Frustrating spins 1/2 on a 13-site fragment of the face-centred cubic lattice

All 13 sites have spin s = 1/2. H = Σ J Sᵢ·Sⱼ over 18 bonds:
J = 1 on 1–2, 1–3, 1–5, 2–4, 2–6, 3–4, 3–7, 5–8, 8–9, 8–10, 9–11, 9–12, 10–11, 10–13
J = x on 4–6, 4–7, 11–12, 11–13
As x rises from 0, bound the first point x* at which the ground state's total spin changes.

Bounds are rounded outwards (lower ones down, upper ones up), and the intercepts and slopes of the states' lines are rounded up. Percentages come from the printed bounds.

Write H = A + xB. For x ≤ 0, Lieb–Mattis applies to the sublattices {1,4,6,7,8,11,12,13} and {2,3,5,9,10}, of spins 8×1/2 = 4 and 5×1/2 = 5/2, so S = 3/2. Let E be the lowest energy with S = 3/2, and F that of the other 6 sectors. Certified diagonalization (0.1 s) gives, at x = 0:
S | multiplets | energy ≥ | slope ⟨B⟩ ≤
1/2 | 429 | −5.501 | 0.899
3/2 | 572 | −5.629 | 0.907
5/2 | 429 | −4.767 | 0.853
7/2 | 208 | −3.208 | 0.866
9/2 | 65 | −1.546 | 0.913
The 2 sectors left out have energy ≥ 0.914.

Split B into solvable pieces, with S(…) summing spins:
  S₄·S(6,7) ≥ −(1/2)×(1 + 1) = −1; likewise S₁₁·S(12,13)
So B ≥ −2×1 = −2. By Weyl, F ≥ −5.501 − 2x while E's state at x = 0 gives E ≤ −5.628 + 0.907x, so x* ≥ 0.127/2.907 ≥ 0.0436.

E and F are concave, so they lie above their chords and below their states' lines ⟨A⟩ + x⟨B⟩. The spin holds while one of E's lines is under F's chords, and has changed once one of F's lines is under E's chords. A coarse scan first finds the spin changed at x = 1, so start there.
x = 1: E ≥ −4.972 with line −3.631 − 1.339x, and F ≥ −5.294 (S = 1/2) with line −3.439 − 1.853x.
  −5.628 + 0.907x minus F's chord is −0.127 at 0 and 0.573 at 1, so x* ≥ 1×0.127/0.7 ≥ 0.18.
  −3.439 − 1.853x minus E's chord is 2.19 at 0 and −0.32 at 1, so x* ≤ 1×2.19/2.51 ≤ 0.88.
x = 0.5: E ≥ −5.188 with line −5.611 + 0.849x, and F ≥ −5.068 (S = 1/2) with line −5.469 + 0.804x.
  [0, 0.5] is safe: at worst, where two of E's lines meet at 0.017/0.058, −5.362 < −5.248.
  −5.611 + 0.849x minus F's chord is −0.1185 at 0.5 and 0.532 at 1, so x* ≥ 0.5 + 0.5×0.1185/0.6505 ≥ 0.59.
  −3.439 − 1.853x minus E's chord is 0.8225 at 0.5 and −0.32 at 1, so x* ≤ 0.5 + 0.5×0.8225/1.1425 ≤ 0.86.
x = 0.7: E ≥ −5.024 with line −5.562 + 0.77x, and F ≥ −4.947 (S = 1/2) with line −4.924 − 0.031x.
  [0.5, 0.7] is safe: at worst, at 0.7, −5.023 < −4.947.
  −5.562 + 0.77x minus F's chord is −0.076 at 0.7 and 0.502 at 1, so x* ≥ 0.7 + 0.3×0.076/0.578 ≥ 0.73.
  −3.439 − 1.853x minus E's chord is 0.2879 at 0.7 and −0.32 at 1, so x* ≤ 0.7 + 0.3×0.2879/0.6079 ≤ 0.85.
x = 0.8: E ≥ −4.952 with line −5.477 + 0.658x, and F ≥ −4.99 (S = 1/2) with line −4.344 − 0.806x.
  −5.477 + 0.658x minus F's chord is −0.0694 at 0.7 and 0.0394 at 0.8, so x* ≥ 0.7 + 0.1×0.0694/0.1088 ≥ 0.763.
  −4.344 − 0.806x minus E's chord is 0.1158 at 0.7 and −0.0368 at 0.8, so x* ≤ 0.7 + 0.1×0.1158/0.1526 ≤ 0.776.
x = 0.77: E ≥ −4.9722 with line −5.5133 + 0.703x, and F ≥ −4.9676 (S = 1/2) with line −4.4448 − 0.6789x.
  [0.7, 0.77] is safe: at worst, at 0.77, −4.971 < −4.968.
  −5.5133 + 0.703x minus F's chord is −0.00439 at 0.77 and 0.0391 at 0.8, so x* ≥ 0.77 + 0.03×0.00439/0.04349 ≥ 0.7730.
  −4.4448 − 0.6789x minus E's chord is 0.004647 at 0.77 and −0.03592 at 0.8, so x* ≤ 0.77 + 0.03×0.004647/0.040567 ≤ 0.7735.

So 0.7730 ≤ x* ≤ 0.7735. The width is 0.065% of the lower end, and Weyl's bound reached 5.6% of that end. To first order in x, S = 5/2 would cross at (−4.767 + 5.629)/(0.907 − 0.853) ≈ 16.0. Classical spins start to cant near 0.500. Further diagonalization finds a ground state with S = 1/2 at x = 0.775, 1, 1.5, 2, 3, 5 and 10.